Weighted cluster bounds for the Hubbard model of poly(isothianaphthene-1,3-diyl oxide)

An infinite chain of C8H4OS units is modelled by one π orbital on each of the sites A, B, C, D, F, G, L, M (carbon); E (sulfur); O (two-coordinate oxygen). Each cell's bonds, with the far end's cell offset in brackets, are of seven types:
  α: A–B, C–D, with t = 2.6
  β: F–G, L–M, with t = 2.6
  γ: B–C, with t = 2.2
  δ: B–F, C–M, with t = 2.2
  ζ: G–L, with t = 2.2
  θ: D–O, O–A(1), with t = 1.8
  ι: A–E, D–E, with t = 1.7
Coordination numbers are 3 for A, B, C and D, and 2 for E, F, G, L, M and O.

  H = −Σ_bonds t T_ij + Σ_sites [(U/2) q_i² + ε q_i],

with T_ij = Σ_σ (c†_iσ c_jσ + h.c.) and q_i = n_i − Z_i. Here U = 6; ε = 0, Z = 1 on A, B, C, D, F, G, L and M; ε = 0, Z = 2 on E; ε = −2, Z = 2 on O. Energies are in eV. There are n = 6/5 electrons per site, or 12 per cell, and e is the ground-state energy per site. How well do clusters of 2 to 7 sites, and stars, bound e from below?

Bounds are rounded outwards (lower ones down, upper ones up), and levels are rounded down unless marked “about”. Unless stated otherwise, gaps and percentages come from the printed numbers.

Single bonds. Sharing each site's terms equally among its bonds writes H − μ Σ q_i, with μ = 4.5, as a sum of two-site operators h.
  α, 2 per cell (1 = A, 2 = B): h = −2.6 T_12 + (q_1² + q_2²) − 1.5(q_1 + q_2). Its lowest level, with two electrons, is 1 − 0.2√701 ≥ −4.2953.
  β, 2 per cell (1 = F, 2 = G): h = −2.6 T_12 + 1.5(q_1² + q_2²) − 2.25(q_1 + q_2). Its lowest level, with two electrons, is 1.5 − 0.1√2929 ≥ −3.9121.
  γ, 1 per cell (1 = B, 2 = C): h = −2.2 T_12 + (q_1² + q_2²) − 1.5(q_1 + q_2). Its lowest level, with two electrons, is 1 − 0.2√509 ≥ −3.5123.
  δ, 2 per cell (1 = B, 2 = F): h = −2.2 T_12 + q_1² + 1.5 q_2² − 1.5 q_1 − 2.25 q_2. Its lowest level, with two electrons, is −3.3593.
  ζ, 1 per cell (1 = G, 2 = L): h = −2.2 T_12 + 1.5(q_1² + q_2²) − 2.25(q_1 + q_2). Its lowest level, with two electrons, is 1.5 − 0.1√2161 ≥ −3.1487.
  θ, 2 per cell (1 = D, 2 = O): h = −1.8 T_12 + q_1² + 1.5 q_2² − 1.5 q_1 − 3.25 q_2. Its lowest level, with three electrons, is −0.6599.
  ι, 2 per cell (1 = A, 2 = E): h = −1.7 T_12 + q_1² + 1.5 q_2² − 1.5 q_1 − 2.25 q_2. Its lowest level, with three electrons, is −0.7268.
A cell has ⟨Σ q_i⟩ = 0, so e ≥ [2 × (−4.2953) + 2 × (−3.9121) − 3.5123 + 2 × (−3.3593) − 3.1487 + 2 × (−0.6599) + 2 × (−0.7268)]/10 ≥ −3.2568.

Stars. Give each site its own terms, with μ = 0.5, and half of each of its bonds. Its neighbours then enter through a single orbital 2, with hopping ½√(Σt²).
  A and D: Σt² = 2.6² + 1.8² + 1.7², so h = −√3.2225 T_12 + 3 q_1² − 0.5 q_1, with lowest level −2.4053 at N = 2.
  B and C: Σt² = 2.6² + 2 × 2.2², so h = −√4.11 T_12 + 3 q_1² − 0.5 q_1, with lowest level −2.8373 at N = 2.
  E: Σt² = 2 × 1.7², so h = −√1.445 T_12 + 3 q_1² − 0.5 q_1, with lowest level −0.7207 at N = 2.
  F and M: Σt² = 2.6² + 2.2², so h = −√2.9 T_12 + 3 q_1² − 0.5 q_1, with lowest level −2.2359 at N = 2.
  G and L: Σt² = 2.6² + 2.2², so h = −√2.9 T_12 + 3 q_1² − 0.5 q_1, with lowest level −2.2359 at N = 2.
  O: Σt² = 2 × 1.8², so h = −√1.62 T_12 + 3 q_1² − 2.5 q_1, with lowest level −0.5522 at N = 2.
So e ≥ [2 × (−2.4053) + 2 × (−2.8373) − 0.7207 + 2 × (−2.2359) + 2 × (−2.2359) − 0.5522]/10 ≥ −2.0702.

Upper bounds come from trial states. Uncorrelated sites, filled at random so as to minimize just the on-site terms, have energy 0. A Hartree–Fock state (local spins up to 0.22, hardly any net spin) gives e ≤ −1.5031. Matrix-product states of bond dimension 16, 40 and 100 give e ≤ −1.6337, −1.6895 and −1.6999. A gap is the distance from a lower bound to −1.6999, relative to the energy 1.6999 gained over the uncorrelated sites.

Anderson's clusters. Averaging a ground state over the lattice's symmetries keeps its energy and gives equivalent terms equal means. The equivalent sites are A ~ D, B ~ C, F ~ M and G ~ L. So if a cluster operator h has the same total coefficient, for each type of term, as one cell of H − μ Σ q_i, then 10e = ⟨h⟩, which is at least the lowest level λ of h over all sectors of particle number and Sᶻ. Each bound has its own best μ, and a cluster's means refer to a mixture of the lowest states of h with the right density. Several clusters (I, II, …) may share h, and then their λ add. In equal sharing, each of them counts once for every symmetric copy that it has per cell. The table gives the lower bound on e when each total is shared equally, and when the shares are optimized. Sites are named by position, so B1 is site B of cell 1.
row | sites | shape | bonds | largest sector | equal weights | optimized | gap | seconds
(a) | B0 F0 G0; A0 B0 C0; D0 E0 O0; F0 G0 L0 | path; path; path; path | 1β 1δ; 1α 1γ; 1θ 1ι; 1β 1ζ | 9 | −2.4335 | −2.2941 | 35% | 0.3
(b) | F0 G0 L0; D0 E0 O0; A0 B0 F0; B0 C0 F0 | path; path; path; path | 1β 1ζ; 1θ 1ι; 1α 1δ; 1γ 1δ | 9 | −2.5012 | −2.3322 | 37% | 0.2
(c) | A0 B0 C0 F0; C0 D0 E0 O0; B0 F0 G0 L0 | star; star; path | 1α 1γ 1δ; 1α 1θ 1ι; 1β 1δ 1ζ | 36 | −2.1603 | −1.9665 | 16% | 0.4
(d) | A0 B0 C0 F0 G0; C0 D0 E0 O0 A1; B0 F0 G0 L0 M0 | tree; tree; path | 1α 1β 1γ 1δ; 1α 2θ 1ι; 2β 1δ 1ζ | 100 | −2.1220 | −1.8765 | 10% | 0.8
(e) | B0 C0 D0 E0 M0 O0; B0 C0 F0 G0 L0 M0; A0 C0 D0 E0 O0 A1 | tree; 6-ring; tree | 1α 1γ 1δ 1θ 1ι; 2β 1γ 2δ 1ζ; 1α 2θ 2ι | 400 | −2.0708 | −1.7908 | 5.3% | 2
(f) | B0 C0 D0 E0 L0 M0 O0; C0 D0 G0 L0 M0 O0 A1; A0 B0 C0 D0 E0 F0 G0 | tree; path; 5-ring, two dangling sites | 1α 1β 1γ 1δ 1θ 1ι; 1α 1β 1δ 1ζ 2θ; 2α 1β 1γ 1δ 2ι | 1225 | −2.0294 | −1.8320 | 7.8% | 10
(g) | B0 C0 D0 E0 L0 M0 O0; C0 D0 G0 L0 M0 O0 A1; A0 B0 C0 D0 E0 F0 M0 | tree; path; 5-ring, two dangling sites | 1α 1β 1γ 1δ 1θ 1ι; 1α 1β 1δ 1ζ 2θ; 2α 1γ 2δ 2ι | 1225 | −2.0266 | −1.8314 | 7.7% | 7
Optimized, (c) with 4 sites beats every equal-weight row.

Number the sites as listed, from 1. Row (a) has bonds β 23, δ 12 in I, α 12, γ 23 in II, θ 13, ι 12 in III and β 12, ζ 23 in IV. In its certificate, at μ = 1.53, h is the sum over rows of the coefficient times the average of the operators.
operators | equal share | mean at equal shares (uncertified) | optimized coefficient, rounded
T_ij on β bonds, total −5.2:
  I: T_23 | 1/2 | 0.92 | −3.52
  IV: T_12 | 1/2 | 1.39 | −1.68
q_i² on A and D, total 6:
  II: q_1² | 1/2 | 0.38 | 2.55
  III: q_1² | 1/2 | 0.48 | 3.45
q_i² on B and C, total 6:
  I: q_1² | 1/3 | 0.38 | 1.66
  II: q_2² | 1/3 | 0.40 | 4.41
  II: q_3² | 1/3 | 0.09 | −0.07
q_i² on F and M, total 6:
  I: q_2² | 1/2 | 0.40 | 5.56
  IV: q_1² | 1/2 | 0.45 | 0.44
q_i² on G and L, total 6:
  I: q_3² | 1/3 | 0.28 | 1.39
  IV: q_2² | 1/3 | 0.42 | 3.42
  IV: q_3² | 1/3 | 0.53 | 1.19
q_i on A and D, total −3.06:
  II: q_1 | 1/2 | 0.04 | −0.05
  III: q_1 | 1/2 | −0.32 | −3.01
q_i on B and C, total −3.06:
  I: q_1 | 1/3 | 0.05 | −1.03
  II: q_2 | 1/3 | −0.03 | −2.08
  II: q_3 | 1/3 | −0.01 | 0.05
q_i on F and M, total −3.06:
  I: q_2 | 1/2 | 0.06 | −2.95
  IV: q_1 | 1/2 | 0.37 | −0.11
q_i on G and L, total −3.06:
  I: q_3 | 1/3 | 0.16 | −0.53
  IV: q_2 | 1/3 | 0.14 | −1.79
  IV: q_3 | 1/3 | 0.48 | −0.74
The terms that leave no choice add −4.4 T_12 on I; −5.2 T_12 − 2.2 T_23 on II; −3.6 T_13 − 3.4 T_12 + 3 q_2² + 3 q_3² − 3.53 q_3 − 1.53 q_2 on III; −2.2 T_23 on IV.
With 0, 1, 2, … electrons the lowest levels are about 13.12, 1.25, −6.38, −8.011, −8.016, −3.28, 4.10 on I; 8.97, −1.44, −8.435, −8.433, −8.428, −3.11, 4.81 on II; 40.58, 25.76, 12.66, 3.48, −2.808, −2.811, 0.44 on III; 7.69, 1.00, −2.97, −3.685, −3.690, −1.44, 2.41 on IV. The proved minima give e ≥ [−8.0159 − 8.4355 − 2.8108 − 3.6901]/10 ≥ −2.2953. A separate certificate, not shown, has less rounded coefficients, and its own minima over all particle numbers give −2.2941. Equal weights let ⟨T_12⟩ in IV exceed ⟨T_23⟩ in I by 0.47, and the optimum brings both to about 1.20.

Reweighting (a) gains 0.1394, or 19% of its gap at equal weights. By the unrounded bounds of separate runs, reweighting only q_i gives 34% of that gain, only q_i² gives 22% and only T_ij gives 12%. Reweighting all but q_i gives 35%, all but q_i² gives 45% and all but T_ij gives 87%.

The gap 0.5942 of (a) splits among the terms of H by the difference of their uncertified means:
term | coefficient per site | mean in the bound | in the best trial state | part of the gap
T_ij on α bonds | −0.52 | 1.7584 | 1.3988 | 0.1870
T_ij on β bonds | −0.52 | 1.1969 | 1.5157 | −0.1658
T_ij on γ bonds | −0.22 | 0.7448 | 0.7759 | −0.0068
T_ij on δ bonds | −0.44 | 1.4707 | 0.7727 | 0.3071
T_ij on ζ bonds | −0.22 | 1.4164 | 0.8159 | 0.1321
T_ij on θ bonds | −0.36 | 0.9713 | 0.4065 | 0.2033
T_ij on ι bonds | −0.34 | 1.1942 | 0.6755 | 0.1764
q_i² on A and D | 0.6 | 0.3632 | 0.3180 | −0.0271
q_i² on B and C | 0.6 | 0.3767 | 0.3594 | −0.0104
q_i² on E | 0.3 | 0.3981 | 0.1951 | −0.0609
q_i² on F and M | 0.6 | 0.3754 | 0.3094 | −0.0396
q_i² on G and L | 0.6 | 0.3520 | 0.3142 | −0.0227
q_i² on O | 0.3 | 0.2482 | 0.0861 | −0.0486
q_i on O | −0.2 | −0.2337 | −0.0842 | −0.0299
These approximate parts add up to 0.5941.

Result: −1.7908 ≤ e ≤ −1.6999 eV, a gap of 5.3%. The lower bound comes from row (e), by a separate certificate that is not shown. The best mean-field energy found, −1.5031, is too high by 0.1968 to 0.2877.